28 free fermions in a polyomino of 13 squares

· · · A ·
B C D E ·
F G H · ·
I J K L M

A to M are unit squares. Spinless fermions fill the lowest 28 levels λₙ of the continuum −∇² in their union, which has hard walls. Bound each level and the total energy. Is Weyl's two-term formula a bound?

Bounds are rounded outwards (lower ones down, upper ones up). Gaps and percentages come from the printed numbers.

With area 13, the Li–Yau bound on the sum is 2π×28²/13 ≥ 378.9. Cutting the region into rectangles, and freeing each side that isn't entirely wall, lowers every level. A rectangle's levels are π² times the sum of (half-waves/length)² along x and y:

piece | size | hard on | levels/π²
AE | 1×2 | right, bottom, top | (1/2)² + (1/2)² = 1/2; (1/2)² + 1 = 5/4; (1/2)² + (3/2)² = 5/2; (3/2)² + (1/2)² = 5/2; (3/2)² + 1 = 13/4; too high: (1/2)² + 2² = 17/4
BCDFGHIJK | 3×3 | left, bottom, top | (1/6)² + (1/3)² = 5/36; (1/2)² + (1/3)² = 13/36; (1/6)² + (2/3)² = 17/36; (1/2)² + (2/3)² = 25/36; (5/6)² + (1/3)² = 29/36; (1/6)² + 1 = 37/36; (5/6)² + (2/3)² = 41/36; (1/2)² + 1 = 5/4; (7/6)² + (1/3)² = 53/36; (5/6)² + 1 = 61/36; (1/6)² + (4/3)² = 65/36; (7/6)² + (2/3)² = 65/36; (1/2)² + (4/3)² = 73/36; (7/6)² + 1 = 85/36; (3/2)² + (1/3)² = 85/36; (5/6)² + (4/3)² = 89/36; (3/2)² + (2/3)² = 97/36; (1/6)² + (5/3)² = 101/36; (1/2)² + (5/3)² = 109/36; (7/6)² + (4/3)² = 113/36; (3/2)² + 1 = 13/4; too high: (5/6)² + (5/3)² = 125/36
LM | 2×1 | right, bottom, top | (1/4)² + 1 = 17/16; (3/4)² + 1 = 25/16; (5/4)² + 1 = 41/16; too high: (1/4)² + 2² = 65/16

Hard partitions raise every level:

piece | size | levels/π²
AE | 1×2 | 1 + (1/2)² = 5/4; 1 + 1 = 2; 1 + (3/2)² = 13/4; too high: 2² + (1/2)² = 17/4
BCDFGHIJK | 3×3 | (1/3)² + (1/3)² = 2/9; (1/3)² + (2/3)² = 5/9; (2/3)² + (1/3)² = 5/9; (2/3)² + (2/3)² = 8/9; (1/3)² + 1 = 10/9; 1 + (1/3)² = 10/9; (2/3)² + 1 = 13/9; 1 + (2/3)² = 13/9; (1/3)² + (4/3)² = 17/9; (4/3)² + (1/3)² = 17/9; 1 + 1 = 2; (2/3)² + (4/3)² = 20/9; (4/3)² + (2/3)² = 20/9; 1 + (4/3)² = 25/9; (4/3)² + 1 = 25/9; (1/3)² + (5/3)² = 26/9; (5/3)² + (1/3)² = 26/9; (2/3)² + (5/3)² = 29/9; (5/3)² + (2/3)² = 29/9; (4/3)² + (4/3)² = 32/9; 1 + (5/3)² = 34/9; (5/3)² + 1 = 34/9; too high: (1/3)² + 2² = 37/9
LM | 2×1 | (1/2)² + 1 = 5/4; 1 + 1 = 2; (3/2)² + 1 = 13/4; too high: (1/2)² + 2² = 17/4

Crouzeix–Raviart levels μₙ on triangles of diameter at most h give 1/λₙ ≤ 1/μₙ + (0.1893h)² (Liu). This proves λ₃₀ ≥ 38.4, which lets the Lehmann–Goerisch method turn 29 piecewise polynomial Ritz functions into lower bounds. Level by level, there are four lower bounds and two upper ones:

n | ≥ cut | ≥ enclosing 5×4 box | ≥ Liu | ≥ Lehmann | ≤ Ritz | ≤ partitioned
1 | 1.37 | 1.01 | 2.14 | 2.1484 | 2.1485 | 2.20
2 | 3.56 | 2.19 | 5.23 | 5.2572 | 5.2573 | 5.49
3 | 4.66 | 2.86 | 5.31 | 5.3337 | 5.3338 | 5.49
4 | 4.93 | 4.04 | 7.92 | 7.9719 | 7.9720 | 8.78
5 | 6.85 | 4.16 | 9.29 | 9.3703 | 9.3704 | 10.97
6 | 7.95 | 5.94 | 10.58 | 10.6560 | 10.6561 | 10.97
7 | 10.14 | 6.02 | 10.90 | 10.9549 | 10.9550 | 12.34
8 | 10.48 | 6.93 | 11.53 | 11.5959 | 11.5960 | 12.34
9 | 11.24 | 7.13 | 13.24 | 13.3291 | 13.3292 | 14.26
10 | 12.33 | 8.78 | 13.74 | 13.8245 | 13.8246 | 14.26
11 | 12.33 | 9.10 | 15.97 | 16.0868 | 16.0869 | 18.65
12 | 14.53 | 10.26 | 16.91 | 17.0252 | 17.0253 | 18.65
13 | 15.42 | 10.48 | 18.49 | 18.6517 | 18.6518 | 19.74
14 | 16.72 | 11.44 | 18.62 | 18.7850 | 18.7851 | 19.74
15 | 17.82 | 11.86 | 19.60 | 19.7392 | 19.7393 | 19.74
16 | 17.82 | 12.33 | 20.80 | 20.9786 | 20.9788 | 21.94
17 | 20.01 | 13.42 | 21.58 | 21.7873 | 21.7875 | 21.94
18 | 23.30 | 14.82 | 24.19 | 24.4288 | 24.4290 | 27.42
19 | 23.30 | 15.42 | 25.69 | 25.9516 | 25.9519 | 27.42
20 | 24.39 | 15.81 | 27.52 | 27.8359 | 27.8365 | 28.52
21 | 24.67 | 16.18 | 27.55 | 27.9227 | 27.9231 | 28.52
22 | 24.67 | 16.67 | 28.05 | 28.4300 | 28.4302 | 31.81
23 | 25.29 | 17.00 | 29.75 | 30.1157 | 30.1165 | 31.81
24 | 26.59 | 18.97 | 30.50 | 30.9639 | 30.9648 | 32.08
25 | 27.68 | 19.73 | 31.37 | 31.7921 | 31.7932 | 32.08
26 | 29.88 | 19.76 | 32.32 | 32.8034 | 32.8050 | 35.10
27 | 30.97 | 19.96 | 34.21 | 34.6465 | 34.6511 | 37.29
28 | 32.07 | 21.73 | 35.85 | 36.4047 | 36.4137 | 37.29

Below, bracketing sums the cut and partitioned columns, and the finer Liu row and the last row sum theirs. The other rows are separate runs. Rows with a polynomial degree use Lehmann–Goerisch and Ritz, on meshes that are plain or graded towards the re-entrant corners. Liu's totals are compared with the last upper bound.

method | size | total ≥ | total ≤ | gap/upper | time
bracketing | 3 and 3 pieces | 480 | 587 | 18% | –
Liu, h = 0.35 | 584 edges | 477.0 | – | 14% | 0.1 s
Liu, h = 0.088 | 9824 edges | 548.8 | – | 1.1% | 2.3 s
degree 2 | 169 functions | no bound, as Ritz value 29 is 41.03 | 586.2 | – | 20 ms
degree 3 | 409 functions | 536 | 557 | 3.8% | 60 ms
degree 3, graded | 715 functions | 541 | 557 | 2.9% | 90 ms
degree 5, graded | 2941 functions | 554.791 | 554.813 | 0.0040% | 0.3 s

With perimeter 20, Weyl's (13λ − 20√λ)/(4π) = n − 1/2 gives 3.26, 4.83, 6.27, 7.63, 8.95, 10.2, 11.5, 12.7, 14.0, 15.2, 16.4, 17.6, 18.7, 19.9, 21.1, 22.2, 23.4, 24.5, 25.7, 26.8, 27.9, 29.1, 30.2, 31.3, 32.4, 33.6, 34.7, 35.8. It is over 0.6% too high for n = 1, 3, 7, 8, 9, 10, 11, 12, 14, 15, 16, 17, 22, 24, 25 and 26 and over 0.6% too low for n = 2, 4, 5, 6, 19, 20 and 28, so it bounds the levels from neither side. Its total is 566.